Weighted clusters for a compass-type model on the rhombohedral lattice, K = (−1, −1)

Spins 1/2 with Pauli matrices σ = (X, Y, Z) sit on the infinite rhombohedral lattice (triangular layers in ABC stacking). Its 3D cell has two sites (A1, A2), and A1(1,0,0) is A1 shifted by (1,0,0) cells. Each cell's twelve bonds form two symmetry classes:
class 1, K₁ = −1: x-bonds A1–A1(1,0,0), A1–A1(0,1,0), A1–A1(1,−1,0); y-bonds A2–A2(1,0,0), A2–A2(0,1,0), A2–A2(1,−1,0) (in a layer, making sheets)
class 2, K₂ = −1: x-bonds A1–A2, A1–A2(0,1,0), A1–A2(−1,1,0); y-bonds A1–A2(0,0,−1), A1–A2(−1,0,−1), A1–A2(−1,1,−1) (between layers, making a connected net)
H = Σ K σᵞᵢσᵞⱼ counts each bond once. Here γ is the bond's own axis. Bound the ground-state energy per site, e.

Bounds are rounded outwards (lower ones down, upper ones up), and a tiny safety margin can shift even round values. Unless stated otherwise, gaps and percentages come from the printed numbers.

Let k₁, k₂ be the means of ⟨σᵞσᵞ⟩ over each class. Then e = −3k₁ − 3k₂. A symmetry that permutes the bonds' axes permutes X, Y and Z with them, by a rotation that includes time reversal if the permutation is odd. A site's half of its bonds splits by axis into anticommuting sums, with norms (4.5, 1.5) at A1. Their squares add, so e ≥ −√(4.5² + 1.5²) ≥ −4.7435.

Any state bounds e from above. These repeat a unit along the given cell vectors, perhaps with commuting or disjoint gates on top, so that interval arithmetic can evaluate them on the infinite lattice.
optimized unit | repeated by | e ≤
two unentangled spins | (1,0,0) (0,1,0) (0,0,1) | −3.6213
two spins with 12 commuting gates exp(−iθSᶻSᶻ), one a bond, in local axes | (1,0,0) (0,1,0) (0,0,1) | −3.6389
one 16-site cluster | (2,−2,0) (1,2,1) (1,0,−1) | −3.6307
one 16-site cluster joined by four 4-site gates | (2,−2,0) (1,2,1) (1,0,−1) | −3.6347

For Anderson's cluster bound, spread one cell's total couplings, −6 for k₁ and −6 for k₂, over the matching terms in a cluster, to make an operator W. Averaged over its symmetry copies, ⟨W⟩ = 2e in the ground state, so e ≥ λ/2 for its lowest eigenvalue λ. The weights can be tuned, and other terms added with weights that cancel over equivalent places, since neither changes that average. These are six of 50 clusters tried with tuned weights, each the best trade-off of bound and simplicity in its size range, except V, picked as a weaker contrast:
I, a triangle with two of its 22 neighbours: A1, A2, A1(0,−1,0), A2(−1,0,0), A2(−1,1,0)
II, a triangle with four of its 22 neighbours: A1, A2, A1(0,−1,0), A2(−1,0,0), A2(−1,1,0), A2(0,1,0), A2(0,−1,0)
III, a class-1 triangle with six of its 22 neighbours: A1, A1(1,0,0), A1(0,1,0), A2(0,0,−1), A2(0,1,−1), A2(−1,1,−1), A1(1,1,0), A1(1,−1,0), A1(−1,1,0)
IV, a tetrahedron with seven of its 24 neighbours: A1, A2, A1(0,−1,0), A1(1,−1,0), A1(1,0,0), A2(1,0,0), A2(0,1,0), A2(1,−1,0), A2(−1,1,0), A2(−1,0,0), A2(0,−1,0)
V, A1 with three of its twelve neighbours and seven further sites: A1, A2(0,0,−1), A2(−1,0,−1), A2(−1,1,−1), A1(0,0,−1), A1(−1,0,−1), A1(0,−1,−1), A2(−1,0,−2), A2(0,1,−1), A2(0,−1,−1), A2(−2,1,−1)
VI, a triangle with nine of its 22 neighbours: A1, A2, A1(0,−1,0), A1(1,−1,0), A2(1,0,0), A2(1,−1,0), A2(0,1,0), A2(0,−1,0), A1(1,0,0), A1(1,−2,0), A2(−1,0,0), A2(−1,1,0)

The table has certified lower bounds on e, with the number of free weights in brackets. The gap is from a row's best bound to the best trial state's energy, relative to that energy's magnitude, 3.6389.
cluster | sites | bonds by class | equal weights | tuned weights | added pair terms | added four-site terms | gap | seconds
I | 5 | 4+4 | −4.3191 | −3.8697 (3) | −3.8577 (9) | −3.8558 (15) | 6.0% | 0.2
II | 7 | 8+6 | −4.0083 | −3.7529 (6) | −3.7376 (18) | −3.7319 (63) | 2.6% | 0.9
III | 9 | 12+9 | −4.1457 | −3.7206 (3) | −3.7110 (9) | −3.7094 (15) | 1.9% | 0.5
IV | 11 | 17+11 | −4.2219 | −3.6912 (14) | −3.6785 (72) | not run | 1.1% | 19
V | 11 | 12+15 | −4.0399 | −3.7190 (5) | −3.7017 (21) | not run | 1.7% | 2
VI | 12 | 19+13 | −4.3591 | −3.6852 (16) | −3.6770 (87) | not run | 1.0% | 47
On VI, tuned weights close 94% of the gap from −4.3591 and added pair terms 1.1%.

Number the sites of VI from 1 to 12. Each row's terms share its weight evenly.
for | terms | equal weight | mean in a ground state of that W | tuned weight
k₁ | 1–3 | −6/19 | 1.000 | 0.179
k₁ | 1–4, 3–4 | −12/19 | 1.000 | 0.374
k₁ | 1–9, 3–10 | −12/19 | 1.000 | 0.12
k₁ | 2–5, 2–6 | −12/19 | 0.294 | −2.907
k₁ | 2–7, 2–8 | −12/19 | 0.312 | −2.788
k₁ | 2–11, 2–12 | −12/19 | 0.396 | −1.643
k₁ | 4–9, 4–10 | −12/19 | 1.000 | 0.155
k₁ | 5–6 | −6/19 | 0.274 | −0.097
k₁ | 5–7, 6–8 | −12/19 | 0.284 | −0.181
k₁ | 7–12, 8–11 | −12/19 | 0.370 | 0.38
k₁ | 11–12 | −6/19 | 0.495 | 0.408
k₂ | 1–2, 2–3 | −12/13 | 0.837 | −2.285
k₂ | 1–7, 3–8 | −12/13 | 0.890 | −0.536
k₂ | 1–12, 3–11 | −12/13 | 0.800 | −0.079
k₂ | 2–4 | −6/13 | 0.837 | −1.163
k₂ | 4–5, 4–6 | −12/13 | 0.909 | −0.706
k₂ | 5–9, 6–10 | −12/13 | 0.909 | −0.691
k₂ | 7–9, 8–10 | −12/13 | 0.890 | −0.54
Equal weights let k₁ be 0.274 on 5–6 but 1.000 on the equivalent 4–9. Tuning gives these two terms the weights −0.097 and 0.078, and both means become 0.806 in a mixture of the tuned W's lowest states. With these rounded weights, interval Cholesky factorization proves W ≥ −7.3706, so e ≥ −3.6853. The table's −3.6852 comes from a separate certificate, with the weights tuned to seven decimals.

That optimum still tells apart operators that the lattice makes equivalent. Added terms equalize the sets (a) and (b) in turn, each the best of up to four tried, using 20 of the 71 further free weights.
set | added terms | mean just before its turn | weight
(a) | Y₁Y₃ | −0.0001 | −0.28
(a) | Y₁Y₄, Y₃Y₄ | −0.0001 | −0.656
(a) | Y₁Y₉, Y₃Y₁₀ | 0.000 | 0
(a) | X₂X₅, X₂X₆ | 0.232 | 0.146
(a) | X₂X₇, X₂X₈ | 0.233 | 0.108
(a) | X₂X₁₁, X₂X₁₂ | 0.223 | 0.569
(a) | Y₄Y₉, Y₄Y₁₀ | 0.000 | −0.123
(a) | X₅X₆ | 0.222 | 0.032
(a) | X₅X₇, X₆X₈ | 0.215 | 0.247
(a) | X₈X₁₁, X₇X₁₂ | 0.202 | 0.003
(a) | X₁₁X₁₂ | 0.172 | −0.046
(b) | Z₁Z₃ | −0.058 | −0.279
(b) | Z₁Z₄, Z₃Z₄ | −0.055 | −0.658
(b) | Z₁Z₉, Z₃Z₁₀ | −0.100 | 0.002
(b) | Z₂Z₅, Z₂Z₆ | −0.041 | −0.086
(b) | Z₂Z₇, Z₂Z₈ | −0.041 | −0.079
(b) | Z₂Z₁₁, Z₂Z₁₂ | −0.038 | 0.517
(b) | Z₄Z₉, Z₄Z₁₀ | −0.093 | −0.125
(b) | Z₅Z₆ | −0.035 | 0.109
(b) | Z₅Z₇, Z₆Z₈ | −0.039 | 0.4
(b) | Z₈Z₁₁, Z₇Z₁₂ | −0.035 | 0.133
(b) | Z₁₁Z₁₂ | −0.036 | 0.066
The 18 earlier weights are now −0.061, −0.204, 0.078, −3.118, −3.085, −1.839, −0.019, 0.323, 0.9, 0.572, 0.453, −2.731, −0.46, −0.301, −1.338, −0.513, −0.319, −0.338. With this rounding, W ≥ −7.3578, so e ≥ −3.6789, a gain of 0.0064. With unrounded weights, the two steps bring 69% and 31% of the gain. The table's −3.6770 comes from a separate certificate, with all 87 free weights tuned to seven decimals.

The best lower bound is the table's entry for VI with added pair terms, whose certificate isn't printed. So −3.6770 ≤ e ≤ −3.6389, which is 0.0176 to 0.0557 below the unentangled state's −3.6213. Diagonalizing 14 sites with periods (2,0,1) (1,−2,−1) (0,1,−1) gives an uncertified −3.6513.
uncertified mean | optimum of cluster VI | best trial state | difference × coefficient in e
k₁ | 0.8100 | 0.8434 | −0.1002
k₂ | 0.4156 | 0.3696 | 0.1380
The last column adds up to 0.0378, which differs from cluster VI's gap of 0.0381 owing to rounding.

Retuning cluster IV, without added terms, at other values of K₂ gives these bounds, beside its uncertified means:
K₂ | e ≥ | k₁ | k₂
−1.75 | −4.8356 | 0.63 | 0.56
−1.5 | −4.4235 | 0.67 | 0.53
−1.25 | −4.0374 | 0.73 | 0.49
−0.75 | −3.4018 | 0.88 | 0.34
−0.5 | −3.1833 | 0.94 | 0.24
0 | −3.0001 | 1.00 | 0.00
Used as a trial state at another K₂, the original ground state has energy e + (3k₂)(K₂ + 1), which can't be below that row's bound. Since e ≤ −3.6389, K₂ = −0.75 gives k₂ ≥ (−3.4018 + 3.6389)/0.75 ≥ 0.316 and K₂ = −1.5 gives k₂ ≤ (−4.4235 + 3.6389)/(−1.5) ≤ 0.524.